Blume–Capel model on the hexagonal lattice of chains, with J₁, J₂, J₃, J₄, h and D

The infinite hexagonal lattice of chains consists of the integer points (x, y, z), with metric R² = 3x² + 3xy + 3y² + 2z². Each site has a spin S = 0 or ±1, and H = Σ J SᵢSⱼ + Σ D Sᵢ² − Σ h Sᵢ, counting each pair once, with couplings labelled by symmetry class.

class | R² | example | pairs per site
1 | 2 | (0,0,0) to (0,0,1) | 1
2 | 3 | (0,0,0) to (1,0,0) | 3
3 | 5 | (0,0,0) to (1,0,1) | 6
4 | 8 | (0,0,0) to (0,0,2) | 1

Bound the ground-state energy per site, E₀, for (J₁, J₂, J₃, J₄, h, D) = (8, 5, 2, −2, 61, 5), (4, 1, 2, 2, 19, 5), (10, 3, 3, −4, 58, 7) and (20, 16, 7, 7, 131, 18).

With spatial averages M = ⟨S⟩, Q = ⟨S²⟩ and C = ⟨SᵢSⱼ⟩, the energy per site is E = J₁C₁ + 3J₂C₂ + 6J₃C₃ + J₄C₄ − hM + DQ. An inequality that holds in every state of a small cluster can be averaged over all the cluster's symmetry images. That makes it a linear constraint on these moments in any configuration, periodic or not. Below, a, b, c, … are the values on a cluster's sites, in order, and brackets give the classes of their pairs. Each step adds a constraint that the last optimum violates, and minimizes E again. The steps were picked from a wider search, with the final certificate known.

For (8, 5, 2, −2, 61, 5), E = −61M + 5Q + 8C₁ + 15C₂ + 12C₃ − 2C₄. Term by term, E ≥ −98 at the moments (M, Q, C₁, C₂, C₃, C₄) = (1, 0, −1, −1, −1, 1).
On the site a (0,0,0), the integer N = a has ⟨N⟩ = M and ⟨N²⟩ = Q, so N(N−1) ≥ 0 gives L₁ = −M + Q ≥ 0. It was −1 at the last optimum; now linear programming gives E ≥ −93 at (1, 1, −1, −1, −1, 1).
On (0,0,0), (1,0,0) [in class 2], −a − b + ab ≥ −1 in all 3² states, so L₂ = 1 − 2M + C₂ ≥ 0. It was −2; now E ≥ −63 at (1, 1, −1, 1, −1, 1).
On (0,0,0), (1,0,1) [in class 3], −a − b + ab ≥ −1 in all 3² states, so L₃ = 1 − 2M + C₃ ≥ 0. It was −2; now E ≥ −39 at (1, 1, −1, 1, 1, 1).
On (0,0,0), (0,0,1) [in class 1], −a − b + ab ≥ −1 in all 3² states, so L₄ = 1 − 2M + C₁ ≥ 0. It was −2; now E ≥ −37 at (0, 0, −1, −1, −1, 1).
On (0,0,0), (0,0,2) [in class 4], (a−b)(a−b−1) ≥ 0 gives L₅ = Q − C₄ ≥ 0. It was −1; now E ≥ −35 at (0, 0, −1, −1, −1, 0).
On the 6-site cluster a (0,0,0), b (1,0,0), c (0,1,0), d (0,0,1), e (1,0,1), f (0,1,1) [ad, be, cf in class 1; ab, ac, bc, de, df, ef in 2; ae, af, bd, bf, cd, ce in 3], N = a+b+c+d+e+f has ⟨N⟩ = 6M and ⟨N²⟩ = 6Q + 6C₁ + 12C₂ + 12C₃, so (N−3)(N−4) ≥ 0 gives L₆ = 2 − 7M + Q + C₁ + 2C₂ + 2C₃ ≥ 0. It was −3; now E ≥ −26 at (3/4, 3/4, 1/2, 1/2, 1/2, 3/4).
The certificate is E + 26 = 9L₂ + 6L₃ + 5L₄ + 2L₅ + 3L₆, in which no term is negative. From above, a search of periodic cells suggests S = −1 where 2x − 2y + 3z ≡ 0 mod 6; otherwise S = +1 (6-site cell). Per cell SᵢSⱼ sums to 2 over 6, 6 over 18, 12 over 36 and 6 over 6 pairs, and the moments are (2/3, 1, 1/3, 1/3, 1/3, 1), so E₀ = −26.
Relative to the ordering energy (a uniformly random configuration’s energy minus this one’s), 10/3 + 26 = 88/3, the gap went 245%, 228%, 126%, 44%, 38%, 31%, 0, and dropping one constraint reopens it to 15% (L₂), 10% (L₃), 17% (L₄), 1.7% (L₅) or 31% (L₆). The simpler choice of S = 0 where x − y − z ≡ 0 mod 3; otherwise S = +1 (3-site cell) has moments (2/3, 2/3, 1/3, 1/3, 1/2, 1/3), so the certificate's nonzero terms are L₃ = 1/6 and L₅ = 1/3, and it lies 6·(1/6) + 2·(1/3) = 5/3 above the lower bound.

For (4, 1, 2, 2, 19, 5), E = −19M + 5Q + 4C₁ + 3C₂ + 12C₃ + 2C₄. With L₁ to L₆, E ≥ −33/2 at (0, 0, −1, 1/2, −1, −1).
On (0,0,0), (1,0,1), (0,0,2) [ab, bc in 3; ac in 4], −a − 2b − c + 2b² + 2ab + ac + 2bc ≥ −1 in all 3³ states, so L₇ = 1 − 4M + 2Q + 4C₃ + C₄ ≥ 0. It was −4; now E ≥ −9 at (0, 1, −1, 0, −1, 1).
On a (0,0,−1), b (0,0,0), c (1,0,0), d (0,0,1) [ab, bd in 1; bc in 2; ac, cd in 3; ad in 4], N = a+b+c+d has ⟨N⟩ = 4M and ⟨N²⟩ = 4Q + 4C₁ + 2C₂ + 4C₃ + 2C₄, so N(N−1) ≥ 0 gives L₈ = −2M + 2Q + 2C₁ + C₂ + 2C₃ + C₄ ≥ 0. It was −1; now E ≥ −22/3 at (0, 1, −1/3, −1/3, −1, 1).
On the sites of L₆, N = a+b+c+d+e+f has ⟨N⟩ = 6M and ⟨N²⟩ = 6Q + 6C₁ + 12C₂ + 12C₃, so (N−1)(N−2) ≥ 0 gives L₉ = 1 − 9M + 3Q + 3C₁ + 6C₂ + 6C₃ ≥ 0. It was −5; now E ≥ −19/3 at (1/3, 1, −1/3, 1/3, −1/3, −1/3).
The certificate is E + 19/3 = 4L₃ + L₄ + L₇ + L₈ + (1/3)L₉. Take S = 0 where 2x − 2y − z ≡ 0 mod 6; S = −1 for 2, 4; otherwise S = +1 (6-site cell). Per cell SᵢSⱼ sums to −4 over 6, 12 over 18, −24 over 36 and 4 over 6 pairs, and the moments are (1/6, 5/6, −2/3, 2/3, −2/3, 2/3), so E₀ = −19/3.
Relative to the ordering energy, 10/3 + 19/3 = 29/3, the gap went 105%, 28%, 10%, 0, and dropping one constraint reopens it to 3.9% (L₃), 2.2% (L₄), 14% (L₇), 1.7% (L₈) or 10% (L₉). The simpler choice of S = −1 where z ≡ 0 mod 2; otherwise S = +1 (2-site cell) has moments (0, 1, −1, 1, −1, 1), so the certificate's nonzero term is L₉ = 1, and it lies (1/3)·1 = 1/3 above the lower bound.

For (10, 3, 3, −4, 58, 7), E = −58M + 7Q + 10C₁ + 9C₂ + 18C₃ − 4C₄. With L₁ to L₉, E ≥ −575/24 at (5/12, 1, −1/6, 5/24, −1/6, 1).
On the sites of L₆, N = a+b+c+d+e+f has ⟨N⟩ = 6M and ⟨N²⟩ = 6Q + 6C₁ + 12C₂ + 12C₃, so (N−2)(N−3) ≥ 0 gives L₁₀ = 1 − 5M + Q + C₁ + 2C₂ + 2C₃ ≥ 0. It was −1/6; now E ≥ −95/4 at (1/2, 1, 0, 1/4, 0, 1).
On a (0,0,0), b (1,0,0), c (0,1,0), d (0,0,1), e (1,0,1), f (0,1,1), add these lines, whose means follow the arrows:
  −3(a + b + c + d + e + f) → −18M
  ad + be + cf → 3C₁
  ab + ac + bc + de + df + ef → 6C₂
  ae + af + bd + bf + cd + ce → 6C₃
Over 3⁶ states the least sum is −7, so L₁₁ = 7 − 18M + 3C₁ + 6C₂ + 6C₃ ≥ 0. It was −1/2; now E ≥ −47/2 at (1/2, 5/6, 0, 1/3, 0, 5/6).
The certificate is E + 47/2 = 9L₃ + (11/2)L₄ + 4L₅ + (5/2)L₆ + (1/2)L₁₀ + (1/2)L₁₁. Take S = −1 where 2x − 2y + 3z ≡ 0 mod 6; S = 0 for 2; otherwise S = +1 (6-site cell). Per cell SᵢSⱼ sums to 0 over 6, 6 over 18, 0 over 36 and 5 over 6 pairs, which matches the optimum, so E₀ = −47/2.
Relative to the ordering energy, 14/3 + 47/2 = 169/6, the gap went 1.6%, 0.89%, 0, and dropping one constraint reopens it to 21% (L₃), 25% (L₄), 5.3% (L₅), 3.0% (L₆), 0.30% (L₁₀) or 0.89% (L₁₁). For general couplings the multipliers are 6J₃ − 3J₂ on L₃, (2J₁ − 3J₂)/2 on L₄, −J₄ on L₅, (J₄ + h + D − 2J₁ − 12J₃)/2 on L₆, (2J₁ + 12J₃ + J₄ − h + D)/2 on L₁₀ and (3J₂ − 2J₄ − 2D)/6 on L₁₁. Varying h alone, the proof holds for 53 ≤ h ≤ 59. Above 59 the structure is beaten by S = −1 where 2x − 2y + 3z ≡ 0 mod 6; otherwise S = +1 (6-site cell), with moments (2/3, 1, 1/3, 1/3, 1/3, 1).

For (20, 16, 7, 7, 131, 18), E = −131M + 18Q + 20C₁ + 48C₂ + 42C₃ + 7C₄. With L₁ to L₁₁, E ≥ −44 at (1/2, 5/6, 1/2, 0, 1/12, −1).
On the sites of L₅, −a − b + ab ≥ −1 in all 3² states, so L₁₂ = 1 − 2M + C₄ ≥ 0. It was −1; now E ≥ −38 at (1/3, 1, 1, −1/3, −1/3, −1/3).
On (0,0,0), (0,0,1), (0,0,2) [ab, bc in 1; ac in 4], −ab + ac − bc ≥ −1 in all 3³ states, so L₁₃ = 1 − 2C₁ + C₄ ≥ 0. It was −4/3; now E ≥ −112/3 at (1/3, 1, 1/3, −1/3, 0, −1/3).
The certificate is E + 112/3 = 6L₂ + (1/3)L₉ + 17L₁₀ + L₁₁ + (13/2)L₁₂ + (1/2)L₁₃. Take S = −1 where 2x − 2y − z ≡ 0, 1 mod 6; otherwise S = +1 (6-site cell). Per cell SᵢSⱼ sums to 2 over 6, −6 over 18, 0 over 36 and −2 over 6 pairs, which matches the optimum, so E₀ = −112/3.
Relative to the ordering energy, 12 + 112/3 = 148/3, the gap went 14%, 1.4%, 0, and dropping one constraint reopens it to 11% (L₂), 5.7% (L₁₀), 0.34% (L₁₁), 13% (L₁₂) or 1.4% (L₁₃). Dropping just L₉ costs nothing. As Q = 1 − (1/6)L₉ + (3/2)L₁₀ − (1/3)L₁₁, and Q ≤ 1 always, any configuration within ε of E₀ has 1 − (1/2)ε ≤ Q ≤ 1.

The searches whose results were kept took 0.7 s.